Building a superpotential for a sum of two powers, one function at a time

In the continuum in three dimensions, H = −∇² + V(r) (ħ = 1, mass ½), with V(r) = r³ + 15√r. Bound the lowest level E with ℓ = 0 and with ℓ = 1 by factorizing H. Errors are relative to the kinetic energy.

Bounds are rounded outwards (lower ones down, upper ones up). Errors come from the printed numbers, unless stated otherwise.

For ℓ = 0 and any φ(r), let A = d/dr − 1/r + φ. On reduced radial functions H = A†A + L, where L = V + φ′ + 2φ/r − φ², so E ≥ inf L (Barta), as A†A ≥ 0. If the solution of Au = 0 has a finite norm and energy, it gives the upper bound ⟨L⟩. Maximizing inf L is a convex problem. Of 35 candidate terms, each step adds the one that does best and can be rounded and proved in interval arithmetic, with near ties going to the shorter formula. A few of the others, picked by rank, are compared with it, using unrounded and uncertified optima. The tables give each step's bounds, L at a few radii, and the time to round and prove the lower bound. Errors are measured from the middle of the node count's interval.

1. Alone, √r leaves an error of 15%. Using √(0.2 + r) instead would make it 1.6 times as large, and using r e^(−r) instead would make it 1.9 times as large. With φ = 2.3√r, L = 5.75/√r + 15√r − 5.29r + r³ ≥ 16.05, tightest at r ≈ 0.67. Here u = r exp(−23r^(3/2)/15).
2. Adding r removes 88% of the error. That gain would be 97% as large with r/√(4 + r²), under 1% with e^(−r) and under 1% with 1/r. With φ = 1.4√r + 1.08r, L = 3.5/√r + 3.24 + 15√r − 1.96r − 3.024r^(3/2) − 1.1664r² + r³ ≥ 16.579, tightest at r ≈ 0.47 and 1.1. Here u = r exp(−14r^(3/2)/15 − 0.54r²).
3. Adding r/√(0.25 + r²) removes 66% of the error. That gain would be 84% as large with r e^(−2r), under 1% with e^(−r) and under 1% with 1/r. With φ = 0.8√r + 1.3r + 11r/(27√(0.25 + r²)), L = 2/√r + 3.9 + 15√r − 0.64r − 2.08r^(3/2) − 1.69r² + r³ + 11/(9√(0.25 + r²)) − 88r^(3/2)/(135√(0.25 + r²)) − 143r²/(135√(0.25 + r²)) − 121r²/(729(0.25 + r²)) − 11r²/(27(0.25 + r²)^(3/2)) ≥ 16.628, tightest at r ≈ 0.30 and 0.99.
4. Adding r e^(−2r) removes 75% of the error. That gain would be 87% as large with r e^(−0.25r²). With φ = 0.46√r + 1.68r + 0.2245r/√(0.25 + r²) + 0.974r e^(−2r), φ′ = 0.23/√r + 1.68 + 0.449/(1 + 4r²)^(3/2) + 0.974(1 − 2r)e^(−2r) and L ≥ 16.6465, tightest at r ≈ 0.62 and 1.2.
5. Adding r e^(−r) removes 75% of the error. That gain would be 76% as large with r/(4 + r²). With φ = 0.16√r + 2.104r − 0.43r/√(0.25 + r²) + 2.089r e^(−2r) + 0.8457r e^(−r), φ′ = 0.08/√r + 2.104 − 0.86/(1 + 4r²)^(3/2) + 2.089(1 − 2r)e^(−2r) + 0.8457(1 − r)e^(−r) and L ≥ 16.6512, tightest at r ≈ 0.29, 0.73 and 1.5.

A validated node count gives 16.65276199 < E < 16.65276200, with a kinetic energy near 3.89.
step | lower | error | upper | error | L(0.1) | L(0.38) | L(0.66) | L(1) | L(2) | time
1 | 16.05 | 15% | 16.702 | 1.3% | 22.40 | 16.62 | 16.06 | 16.46 | 22.70 | 8 ms
2 | 16.579 | 1.9% | 16.6542 | 0.037% | 18.749 | 16.598 | 16.599 | 16.590 | 17.789 | 20 ms
3 | 16.628 | 0.64% | 16.65313 | 0.0095% | 17.121 | 16.633 | 16.640 | 16.628 | 17.905 | 40 ms
4 | 16.6465 | 0.16% | 16.652792 | 0.00077% | 16.767 | 16.6538 | 16.6468 | 16.6497 | 17.091 | 80 ms
5 | 16.6512 | 0.040% | 16.6527639 | 0.000049% | 16.6520 | 16.6522 | 16.6516 | 16.6540 | 16.770 | 0.1 s

Refitting without one term multiplies the final unrounded error by 24 (√r), 20 (r), 2.7 (r/√(0.25 + r²)), 7.4 (r e^(−2r)) and 4.0 (r e^(−r)). At step 5 the dual optimum (uncertified), the lowest-energy distribution that these terms can't rule out, puts probabilities 0.006, 0.241, 0.659 and 0.094 at r ≈ 0.0995, 0.284, 0.747 and 1.45. Its ⟨r⟩ ≈ 0.698 and ⟨V⟩ ≈ 12.8 compare with the true 0.698 and 12.8.

For ℓ = 1, L = V + φ′ + 4φ/r − φ².

1. Alone, √r leaves an error of 13%. Using √(0.2 + r) instead would make it 1.3 times as large, and using r^(1/4) instead would make it 1.8 times as large. With φ = 2.3√r, L = 10.35/√r + 15√r − 5.29r + r³ ≥ 21.05, tightest at r ≈ 1.0. Here u = r² exp(−23r^(3/2)/15).
2. Adding r removes 95% of the error. That gain would be 98% as large with r^(3/2). With φ = 0.94√r + 1.366r, L = 4.23/√r + 6.83 + 15√r − 0.8836r − 2.56808r^(3/2) − 1.865956r² + r³ ≥ 21.726, tightest at r ≈ 0.53 and 1.2. Here u = r² exp(−47r^(3/2)/75 − 0.683r²).
3. Adding r e^(−2r) removes 67% of the error. That gain would be 68% as large with r e^(−0.04r²). With φ = 0.3√r + 1.86r + 1.124r e^(−2r), L = 1.35/√r + 9.3 + 15√r − 0.09r − 1.116r^(3/2) − 3.4596r² + r³ + 5.62e^(−2r) − 2.248r e^(−2r) − 0.6744r^(3/2) e^(−2r) − 4.18128r²e^(−2r) − 1.263376r²e^(−4r) ≥ 21.752, tightest at r ≈ 0.71 and 1.4.

A validated node count gives 21.7648592 < E < 21.7648593, with a kinetic energy near 5.69.
step | lower | error | upper | error | L(0.3) | L(0.65) | L(0.97) | L(1.3) | L(2) | time
1 | 21.05 | 13% | 21.860 | 1.7% | 25.55 | 21.77 | 21.06 | 21.50 | 25.95 | 6 ms
2 | 21.726 | 0.68% | 21.7660 | 0.020% | 21.941 | 21.736 | 21.745 | 21.731 | 22.540 | 20 ms
3 | 21.752 | 0.23% | 21.764942 | 0.0015% | 21.898 | 21.753 | 21.760 | 21.755 | 21.970 | 40 ms

At step 3 the dual optimum (uncertified), the lowest-energy distribution that these terms can't rule out, puts probabilities 0.63 and 0.37 at r ≈ 0.723 and 1.45. Its ⟨r⟩ ≈ 0.992 and ⟨V⟩ ≈ 16.1 compare with the true 0.995 and 16.1.

These factorizations alone put the excitation energy between 5.099 and 5.114.